Density-matrix conditions for a 12-site piece of the triangular lattice in the Hubbard model

The sites, with one orbital each, lie on a triangular grid:

         1       2   3
   4   5   6   7       8
 9      10      11  12

The 14 nearest-neighbour bonds are 2–3, 4–5–6–7, 11–12, 1–5, 1–6, 2–7, 3–8, 4–9, 5–10, 6–10, 7–11 and 8–12. The Hamiltonian is H = −t Σ hᵢⱼ + Σ εᵢnᵢ + U Σ nᵢ↑nᵢ↓, where hᵢⱼ = Σσ (c†ᵢσ cⱼσ + h.c.) hops along a bond. Here t = −1 and U = 6, so energies are in units of |t|. The site energy εᵢ is −3 on site 5, and 0 elsewhere.

We bound E₀, the lowest energy of this finite lattice model with six electrons and any spin, by minimizing ⟨H⟩ under conditions that every two-electron density matrix obeys. The dual solutions are verified in interval arithmetic.

Bounds are rounded outwards (lower ones down, upper ones up). Gaps, gains and their percentages come from the printed numbers.

The one-electron levels are −3.870, −2.193, −1.586, −1, −0.905, −0.732, 0, 0.894, 1, 1.117, 1.860 and 2.416, so six free electrons close a shell below a gap of 0.586. The best determinant found, with Sᶻ = 1, gives E₀ ≤ −10.6093 and a Lanczos vector of spin 0 over 48,400 determinants gives E₀ ≤ −11.4045, a correlation energy of 0.7952.

Averaged over spin rotations and the four permutations of the sites that preserve H, the one- and two-electron density matrices have 2415 distinct entries, which fix ⟨H⟩ and are tied by ⟨Σnᵢ⟩ = 6 and ⟨c†c(Σnᵢ − 6)⟩ = 0. Condition D asks for ⟨A†A⟩ ≥ 0 for every combination A of products cc, which gives blocks of 78 singlet and 66 triplet pairs. Alone, it lets all 15 electron pairs take the ground state of two electrons with the one-body terms divided by 5. That energy is at least −1.2032 for a singlet and −1.2128 for a triplet, so E₀ ≥ 15×(−1.2128) = −18.1920. This puts 3.00 electrons in one orbital.

Q does the same for c†c†, and G for c†c less a constant, with 144 charge and 144 spin operators. T1 and T2 ask for ⟨A†A + AA†⟩ ≥ 0 with A made of ccc or of c†cc, in which three-electron terms cancel. Here their terms lie on at most two sites or on one of the 19 connected triples. Symmetry splits the blocks further.

conditions | largest block | seconds | E₀ ≥ | gap/correlation energy
DQ | 49 | 6.5 | −12.673 | 160%
DG | 86 | 7.7 | −11.704 | 38%
DQG | 86 | 8.6 | −11.6568 | 32%
DQG + T1 | 99 | 10 | −11.6466 | 30%
DQG + T2 terms within a bond | 86 | 11 | −11.6568 | 32%
DQG + T2 terms on any two sites | 240 | 19 | −11.6364 | 29%
DQG + T1 + T2 | 306 | 28 | −11.5728 | 21%

The optima found violate the missing conditions by these lowest eigenvalues, for A with a unit vector of coefficients over distinct products of spin orbitals.

optimum | Q (singlet, triplet) | G (charge, spin) | T1 (spin ½, 3/2) | T2 (spin ½, 3/2)
D | −2.0, −0.50 | −6.0, −1.0 | −2.0, −0.50 | −5.0, −0.68
DQ | imposed | −0.23, −0.29 | −0.056, −0.021 | −0.32, −0.25
DG | −0.075, ≥ 0 | imposed | −0.041, ≥ 0 | −0.033, −0.011
DQG | imposed | imposed | −0.0064, ≥ 0 | −0.017, −0.011
DQG + T1 | imposed | imposed | imposed | −0.015, −0.0097

A most violated T2 operator at the DQG optimum has 3%, 73% and 24% of its weight on one, two and three sites. Of the 0.0840 that T1 and T2 gain together, T1 alone brings 12% and T2 within bonds 0%. Taking one block out of DQG lowers its unrounded bound by 3.368 for D's singlets, 0.270 for G's spin block, 0.047 for Q's singlets, 0.040 for G's charge block and 0.029 for D's triplets, and by under 0.001 for Q's triplets. Some of the uncertified optimal moments compare with the symmetry-averaged trial state's as follows.

moment | DQ | DQG | all five | trial state
⟨n₁⟩ | 0.436 | 0.418 | 0.412 | 0.426
⟨n₂⟩ | 0.357 | 0.416 | 0.415 | 0.372
⟨n₃⟩ | 0.453 | 0.462 | 0.462 | 0.458
⟨n₄⟩ | 0.530 | 0.515 | 0.516 | 0.530
⟨n₅⟩ | 0.983 | 0.995 | 0.999 | 1.001
⟨n₁↑n₁↓⟩ | 0.001 | 0.003 | 0.004 | 0.007
⟨n₂↑n₂↓⟩ | 0.0002 | 0.003 | 0.004 | 0.004
⟨n₃↑n₃↓⟩ | 0.001 | 0.004 | 0.005 | 0.006
⟨n₄↑n₄↓⟩ | 0.002 | 0.008 | 0.009 | 0.010
⟨n₅↑n₅↓⟩ | 0.075 | 0.109 | 0.112 | 0.113
⟨h₁₅⟩ | −0.704 | −0.675 | −0.655 | −0.622
⟨h₁₆⟩ | −0.699 | −0.634 | −0.638 | −0.698
⟨h₂₃⟩ | −0.619 | −0.694 | −0.683 | −0.618
⟨h₂₇⟩ | −0.707 | −0.688 | −0.692 | −0.674
⟨h₃₈⟩ | −0.874 | −0.751 | −0.755 | −0.794
⟨S₁·S₅⟩ | −0.139 | −0.090 | −0.080 | −0.072
⟨S₁·S₆⟩ | −0.083 | −0.041 | −0.038 | −0.057
⟨S₂·S₃⟩ | −0.011 | −0.025 | −0.022 | −0.009
⟨S₂·S₇⟩ | −0.072 | −0.046 | −0.049 | −0.054
natural occupation 2 | 1.883 | 1.782 | 1.772 | 1.754
natural occupation 3 | 1.786 | 1.387 | 1.437 | 1.700
natural occupation 4 | 0.117 | 0.380 | 0.367 | 0.251
natural occupation 5 | 0.117 | 0.273 | 0.266 | 0.185

As U varies, the first three rungs give these lower bounds.

U | best determinant | trial spin | E₀ ≤ | DQ | DG | DQG | last gap/correlation energy
−4 | −21.520 | 0 | −22.452 | −65.678 | −22.543 | −22.538 | 9.2%
1 | −14.0757 | 0 | −14.1516 | −14.290 | −14.1619 | −14.1596 | 11%
2 | −12.938 | 0 | −13.233 | −13.629 | −13.280 | −13.270 | 13%
4 | −11.157 | 0 | −12.023 | −12.952 | −12.199 | −12.165 | 16%
8 | −10.441 | 0 | −11.072 | −12.532 | −11.466 | −11.412 | 54%
16 | −10.287 | 1 | −10.589 | −12.326 | −11.149 | −11.090 | 166%